The 1sσ level of BBe⁸⁺ at R = 0.3 bohr

An electron in ℝ³ has H = −½Δ − 5/r_A − 4/r_B in atomic units, with A and B fixed 0.3 apart. In ξ = (r_A+r_B)/0.3 and η = (r_B−r_A)/0.3, 1sσ has axial angular momentum m = 0, no node in ξ and no node in η. We enclose the 1sσ eigenvalue E.

Bounds are rounded outwards (lower ones down, upper ones up). Gaps and percentages come from the printed numbers, unless stated otherwise.

At R = 0 the level is the 1s state of charge 9, at −81/2. At large R, 1sσ becomes A's n = 1 parabolic state with n₁ = 0, n₂ = 0, at −25/2.

With E = −(200/9)p², 2r_Ar_B(H−E) splits into
X = −∂(ξ²−1)∂ + p²(ξ²−1) − 2.7ξ on ξ > 1 and Y = −∂(1−η²)∂ + p²(1−η²) − 0.3η on |η| < 1.
Let α be X's lowest eigenvalue, and β Y's lowest. Both grow with p, and they cancel at the p of 1sσ. So any p and λ with α ≥ λ ≥ −β prove E ≥ −(200/9)p², and the reverse inequalities prove the reverse.

For a lower bound take p = 1.1 and λ = −0.75, and put ν = 2.7/2p = 27/22 and x = 2.2(ξ−1). Expand in Laguerre functions, f = e^(−x/2) Σ cₖLₖ(x). X is the diagonal 4.4(k+1/2) − ν(ν−1) − 2.7, plus D†D with D = x d/dx + x/2 − 5/22. D†D is a sum of squares that link neighbouring k. Dropping the squares that reach k ≥ 2 can only lower X + 0.75. It leaves a diagonal tail ≥ 8.77 and this form, exact in the proof and rounded here:
−0.02893c₀² + 4.371c₁² + (0.2273c₀ + c₁)².
Gaussian elimination, here and below on the exact form, gives the pivots 0.0227 (c₀), 3.10 (c₁). Each negative one counts an eigenvalue under λ, and with no negative pivot, α ≥ −0.75.

On series Σ (2l+1)uₗPₗ(η) of Legendre polynomials, Y − 0.75 has the form Σ [(2l+1)(l²+l−1.05)uₗ² + 0.3(l+1)(uₗ−uₗ₊₁)² + 1.21(l+1)(l+2)(uₗ−uₗ₊₂)²/(2l+3)]. Dropping the squares that reach l ≥ 4 leaves a tail ≥ 18.95 and this symmetric 4×4 band matrix:
l | diagonal | to l+1 | to l+2 | pivot
0 | 0.05667 | −0.3 | −0.8067 | 0.0567
1 | 5.202 | −0.6 | −1.452 | 3.61
2 | 27.06 | −0.9 | – | 9.01
3 | 79.00 | – | – | 77.5
With no negative pivot, β ≥ 0.75 and E ≥ −(200/9)(1.1)² ≥ −26.89.

For an upper bound keep every square, but set the coefficients with k ≥ 2 or l ≥ 4 to zero, which can only raise α and β. At p = 1.09, λ = −0.76 and ν = 135/109, X + 0.76 gives
−0.05543c₀² + 4.305c₁² + (0.2385c₀ + c₁)² + (−0.7615c₁)²,
which is about −0.071 at (c₀, c₁) = (13, −1), so α < −0.76. Y − 0.76 gives Σ [(2l+1)(l²+l−1.06)uₗ² + 0.3(l+1)(uₗ−uₗ₊₁)² + 1.1881(l+1)(l+2)(uₗ−uₗ₊₂)²/(2l+3)], which is about −0.30 at (u₀, u₁, u₂, u₃) = (23, 1, 1, 0). So β < 0.76 and E < −26.40.

Keeping N Laguerre and L Legendre terms, and tuning p, gives these bounds on E. The spreads are the distances between the two bounds on α, and on β, at the true p.
N | L | α spread | β spread | lower | upper | gap/(−E) | time
0 | 0 | – | – | −47.7 | none | – | 4 ms
2 | 2 | 0.001 | 0.8 | −40.9 | −26.3 | 55% | 6 ms
2 | 4 | 0.001 | 0.002 | −26.615 | −26.584 | 0.12% | 5 ms
3 | 6 | 6×10⁻⁵ | 4×10⁻⁷ | −26.58763 | −26.58698 | 0.0024% | 6 ms
4 | 6 | 6×10⁻⁶ | 4×10⁻⁷ | −26.587216 | −26.587149 | 0.00025% | 6 ms
5 | 6 | 8×10⁻⁷ | 4×10⁻⁷ | −26.587179 | −26.587165 | 5.3×10⁻⁵% | 5 ms
6 | 8 | 1×10⁻⁷ | 2×10⁻¹¹ | −26.5871695 | −26.5871681 | 5.3×10⁻⁶% | 6 ms
The first row, with no squares, solves 2p + 1.35/p − 1.8225/p² = 3. With long cuts but one whole group of squares omitted, the bound is −40.9 without p²(1−η²) (54% too low), −29.7 without 0.3(1−η) (12% too low) and −27.03 without D†D (1.7% too low).

Uncertified, the eigenfunctions of X and Y for 1sσ have ⟨ξ⟩ = 1.495, ⟨ξ²⟩ = 2.476, ⟨η⟩ = 0.129 and ⟨η²⟩ = 0.375. So ⟨1/r_A⟩ = (20/3)(1.495 + 0.129)/(2.476 − 0.375) = 5.15, ⟨1/r_B⟩ = (20/3)(1.495 − 0.129)/(2.476 − 0.375) = 4.33. Their unrounded values give ⟨−½Δ⟩ = 16.5 and, by the virial theorem, dE/dR = 34.

Changing the number of η nodes from 0, cuts that reach a gap of 0.01% before rounding give:
level | ξ, η nodes | p | N | L | E
1sσ | 0, 0 | 1.1 | 3 | 5 | [−26.588, −26.586]
2pσ | 0, 1 | 0.74 | 3 | 5 | [−12.223, −12.222]
3dσ | 0, 2 | 0.46 | 3 | 5 | [−4.6124, −4.6123]
4fσ | 0, 3 | 0.34 | 4 | 6 | [−2.5460, −2.5459]
5gσ | 0, 4 | 0.27 | 5 | 7 | [−1.6234, −1.6233]